Contact forces on a line: energy bounds for ABCD with masses 2 : 3 : 3 : 3

Particles on a continuous line, at zero total momentum, have H = Σpᵢ²/2mᵢ − Σgᵢⱼ δ(xᵢ − xⱼ), with ħ = 1, masses m_A = 2, m_B = 3, m_C = 3 and m_D = 3, and couplings g_AB = 4, g_AC = 2, g_AD = −1, g_BC = 2, g_BD = 0 and g_CD = 2. Bound the bottom E of the spectrum of ABCD, and test its stability.

Bounds given as decimals are rounded outwards (lower ones down, upper ones up), and decimal values of ε down. Percentages come from the printed numbers.

Pairs. If the kinetic energy is shared out as Σaᵢⱼpᵢⱼ², with pᵢⱼ conjugate to xᵢ − xⱼ, each attractive pair contributes at least −g²/4a. With μ the reduced mass, the naive a = 1/(6μ) drops the pairs' overall motion, and Hall and Post's a = (mᵢ + mⱼ)/(2μΣm) does not. Their optimized version also mixes spectators' momenta into each pᵢⱼ (particles are numbered alphabetically). Percentages are gaps to the best upper bound, relative to its size.
The attractive pairs AB, AC, BC and CD get a = (5/36, 5/36, 1/9, 1/9) and E ≥ −144/5 − 36/5 − 9 − 9 = −54 (161%), or a = (25/132, 25/132, 2/11, 2/11) and E ≥ −528/25 − 132/25 − 11/2 − 11/2 = −187/5 (81%). With p₁₂ = (p₁ − p₂)/2 − (3/37)p₃ − (13/148)p₄, p₁₃ = (p₁ − p₃)/2 + (7/100)p₂ − (33/200)p₄, p₂₃ = (p₂ − p₃)/2 + (13/88)p₁ − (5/44)p₄ and p₃₄ = (p₃ − p₄)/2 + (119/372)p₁ + (59/186)p₂, the shares can be a = (0.3543, 0.2061, 0.1947, 0.2803), rounded down, and E ≥ −24.85 (20%).

Orderings. Cut space into the orderings of the particles, and split each contact's g into shares y and y′ for the two orderings that meet there. In one ordering, give the particles numbers u that step up by y from left to right. Completing the squares |∂ᵢΨ + 2mᵢuᵢΨ|², with Σmu shifted to 0, absorbs those shares and leaves the energy ε = −2[Σmu² − (Σmu)²/Σm], so E ≥ min ε. One choice is y = g/2. Another is Barta's, 2mᵢuᵢ = −∂ᵢ ln ψ for ψ = exp(−Σκᵢⱼ|xᵢ − xⱼ|) with κ = μg, and then ε is ψ's local energy. Mirror images are counted together.
Here κ = 24/5 (AB), 12/5 (AC), −6/5 (AD), 3 (BC), 0 (BD) and 3 (CD).
ordering | ε for y = g/2 | 2mu from ψ | its ε
ABCD | −456/11 | −6, 9/5, 12/5, 9/5 | −276/25
ABDC | −240/11 | −6, 9/5, −21/5, 42/5 | −606/25
ACBD | −144/11 | −6, −18/5, 39/5, 9/5 | −546/25
ACDB | −144/11 | −6, −18/5, 9/5, 39/5 | −546/25
ADBC | −45/11 | −6, −21/5, 9/5, 42/5 | −606/25
ADCB | −141/11 | −6, −21/5, 12/5, 39/5 | −576/25
BACD | −576/11 | −39/5, 18/5, 12/5, 9/5 | −372/25
BADC | −225/11 | −39/5, 18/5, −21/5, 42/5 | −702/25
BCAD | −126/11 | −39/5, −12/5, 42/5, 9/5 | −732/25
BDAC | −27/11 | −39/5, −9/5, 6/5, 42/5 | −114/5
CABD | −432/11 | −42/5, −6/5, 39/5, 9/5 | −114/5
CBAD | −30 | −42/5, −9/5, 42/5, 9/5 | −762/25
Halving is limited by BACD, where u = (0, 2, 3, 4) and E ≥ −2[83 − 25²/11] = −576/11 (153%). Barta's choice is limited by CBAD, and gives E ≥ −762/25 (47%).

Best shares. Maximizing min ε, with y + y′ ≥ g at each contact, is a convex problem, whose solution is rounded here. The last column compares its multipliers with the orderings' probabilities in the best one-term trial state, each rounded so that they add up to 1.
ordering | y | ε | probability
ABCD | 2.05, 0.5, 0.19 | −21.12 | 0.136 / 0.183
ABDC | 1.96, −1.06, 1.81 | −21.21 | 0.085 / 0.064
ACBD | 1.38, 1.5, −0.85 | −21.18 | 0.118 / 0.112
ACDB | 1.03, 0.9, 0.85 | −21.18 | 0.030 / 0.037
ADBC | 0.59, 1.06, 0.99 | −21.28 | 0.030 / 0.039
ADCB | 0.48, 1.1, 1.01 | −21.23 | 0.030 / 0.037
BACD | 1.95, 0.22, 0.2 | −21.36 | 0.114 / 0.152
BADC | 2.04, −1.59, 1.8 | −21.27 | 0.078 / 0.053
BCAD | 1.16, 1.78, −1.48 | −21.12 | 0.115 / 0.093
BDAC | 1.05, 0.59, 0.97 | −21.28 | 0.024 / 0.032
CABD | 0.62, 1.92, −1.05 | −21.27 | 0.112 / 0.099
CBAD | 0.84, 2.08, −1.59 | −21.23 | 0.128 / 0.099
So E ≥ −21.36, and with six decimals in y, E ≥ −21.22 (2.7%, 0.09 s).

Upper bounds. The state exp(−Σ c × gap between neighbours) is continuous if each rate c depends only on the two groups that the gap separates, and an ordering then has weight Π1/c, as does its mirror image.
Barta's ψ has c = 6 (A|BCD), 39/5 (B|ACD), 42/5 (C|ABD), 9/5 (D|ABC), 21/5 (AB|CD), 48/5 (AC|BD) and 51/5 (AD|BC), and the weighted mean of its ε gives E ≤ −19.50. Rates (6.8, 8.2, 7.7, 2.7, 5.9, 9.7, 9.7) give −20.41, and a sum of six such terms gives −20.67 (5.9 s).

Result. The same method bounds the fragments, whose energies are the break-up thresholds. For the whole cluster, −21.22 ≤ E ≤ −20.67. The thresholds obey E(ABC) ≥ −19.08, E(CD) + E(AB) ≥ −12.60, E(ABD) ≥ −9.61 and E(BCD) ≥ −6.44, and the rest are no lower than the last, so ABCD is stable by at least 1.5.